Squares of spin sums for a Heisenberg magnet on a graph of seven sites and eleven bonds

Site i has spin sᵢ and spin vector Sᵢ (ħ = 1). Enclose the lowest eigenvalue E₀ of
  (a) H = 5S₁·S₂ + 2S₁·S₃ + 2S₂·S₃ + 2S₂·S₄ + 5S₂·S₅ + 5S₃·S₅ + 2S₃·S₆ + 5S₃·S₇ + 2S₄·S₅ + 2S₅·S₇ + 4S₆·S₇, with all spins 5/2
  (b) H = 2S₁·S₂ + 3S₁·S₃ + 2S₂·S₃ + 2S₂·S₄ + 2S₂·S₅ + 2S₃·S₅ + 2S₃·S₆ + S₃·S₇ + 3S₄·S₅ + 3S₅·S₇ + S₆·S₇, with all spins 5/2

Bounds are rounded outwards (lower ones down, upper ones up). Percentages come from the rounded numbers as printed, and those for product states are rounded up.

(a) Each Sᵢ² is a number, so any diagonal may be added to the matrix of couplings. The diagonal (6, 9, 8, 1, 9, 3, 7) makes it positive semidefinite:
  2H + 6S₁² + 9S₂² + 8S₃² + S₄² + 9S₅² + 3S₆² + 7S₇² = (2S₂ + S₄ + 2S₅)² + (1/3)(2S₃ + 3S₆ + 4S₇)² + (1/15)(7S₃ + 6S₅ + 5S₇)² + (1/6)(6S₁ + 5S₂ + 2S₃)² + (1/30)(5S₂ + 2S₃ + 6S₅)² + (1/35)(9S₃ + 7S₅)² + (2/7)S₃².
So E₀ ≥ −[6·(35/4) + 9·(35/4) + 8·(35/4) + 35/4 + 9·(35/4) + 3·(35/4) + 7·(35/4)]/2 = −1505/8 = −188.125. Not every square can vanish:
  (2S₂ + S₄ + 2S₅)² ≥ 11/4. With A = S₂ + S₅ and B = S₄ it equals 2(A + B)² + 2A² − B², which is least when A + B, A and B have the spins 3/2, 1 and 5/2.
  (9S₃ + 7S₅)² ≥ 35. With A = S₃ and B = S₅ it equals 63(A + B)² + 18A² − 14B², which is least when the spins are 0, 5/2 and 5/2.
  S₃² ≥ 35/4, as its spin is at least 5/2.
This adds [11/4 + (1/35)·35 + (2/7)·(35/4)]/2, and E₀ ≥ −185.

For an upper bound, take coherent spins in a plane, with sites 1 to 7 at 0°, 150°, 210°, 240°, 0°, 300°, 90°. Each bond gives its coupling times sᵢsⱼ times a cosine. Leaving out any zeros, ⟨H⟩ = (125/4)·(−√3/2) + (25/2)·(−√3/2) + (25/2)·(1/2) + (125/4)·(−√3/2) + (125/4)·(−√3/2) + (125/4)·(−1/2) + (25/2)·(−1/2) + 25·(−√3/2) = −125/8 − 525√3/8 ≤ −129.2908. For classical vectors of lengths sᵢ the same identity gives H ≥ −1075/8, so no product state is more than 4.0% deeper.

To do better, take the state with
  S₁ + S₅ (spin 5) and S₂ + S₃ (spin 5) coupled to spin 0, with scalar product −30
  the singlet S₆·S₇ = −35/4
  S₄ᶻ = 5/2
In a group of sites at its largest spin p, Sᵢ acts as sᵢ/p times the group's spin, and an inner bond gives sᵢsⱼ. A bond between separate factors of the state gives ⟨Sᵢᶻ⟩⟨Sⱼᶻ⟩. This gives ⟨H⟩ = 5·(−15/2) + 2·(−15/2) + 2·(25/4) + 5·(−15/2) + 5·(−15/2) + 4·(−35/4) = −150.

Hence −185 ≤ E₀ ≤ −150, a gap of 23% of the trial energy's depth below the spectrum's mean (at 0).

(b) The diagonal (3, 3, 6, 3, 8, 3, 3) makes the couplings positive semidefinite:
  2H + 3S₁² + 3S₂² + 6S₃² + 3S₄² + 8S₅² + 3S₆² + 3S₇² = (1/3)(3S₁ + 2S₂ + 3S₃)² + (1/3)(2S₂ + 3S₄ + 3S₅)² + (1/3)S₂² + (1/3)(2S₃ + 3S₆ + S₇)² + (1/15)(5S₃ + 6S₅ + S₇)² + (13/5)(S₅ + S₇)².
So E₀ ≥ −[3·(35/4) + 3·(35/4) + 6·(35/4) + 3·(35/4) + 8·(35/4) + 3·(35/4) + 3·(35/4)]/2 = −1015/8 = −126.875. Also
  (3S₁ + 2S₂ + 3S₃)² ≥ 5. With A = S₁ + S₃ and B = S₂ it equals 6(A + B)² + 3A² − 2B², which is least when the spins are 1/2, 2 and 5/2.
  (2S₂ + 3S₄ + 3S₅)² ≥ 5. With A = S₂ and B = S₄ + S₅ it equals 6(A + B)² − 2A² + 3B², which is least when the spins are 1/2, 5/2 and 2.
  S₂² ≥ 35/4, as its spin is at least 5/2.
This adds [(1/3)·5 + (1/3)·5 + (1/3)·(35/4)]/2, and E₀ ≥ −495/4 = −123.75.

For an upper bound, take coherent spins in a plane, with sites 1 to 7 at 0°, 120°, 210°, 240°, 30°, 30°, 210°. Then ⟨H⟩ = (25/2)·(−1/2) + (75/4)·(−√3/2) + (25/2)·(−1/2) + (25/2)·(−1) + (25/2)·(−1) + 25/4 + (75/4)·(−√3/2) + (75/4)·(−1) + (25/4)·(−1) = −225/4 − 75√3/4 ≤ −88.7259. For classical vectors the same identity gives H ≥ −725/8, so no product state is more than 2.2% deeper.

To do better, take the state with
  S₁ + S₅ + S₆ (spin 15/2) and S₃ + S₄ + S₇ (spin 15/2) coupled to spin 0, with scalar product −255/4
  S₂ᶻ = 5/2
This gives ⟨H⟩ = 3·(−85/12) + 2·(−85/12) + 2·(−85/12) + 25/4 + 3·(−85/12) + 3·(−85/12) − 85/12 = −1115/12 ≤ −92.9166.

Hence −123.75 ≤ E₀ ≤ −92.9166, a gap of 33% of the trial energy's depth below the spectrum's mean (at 0).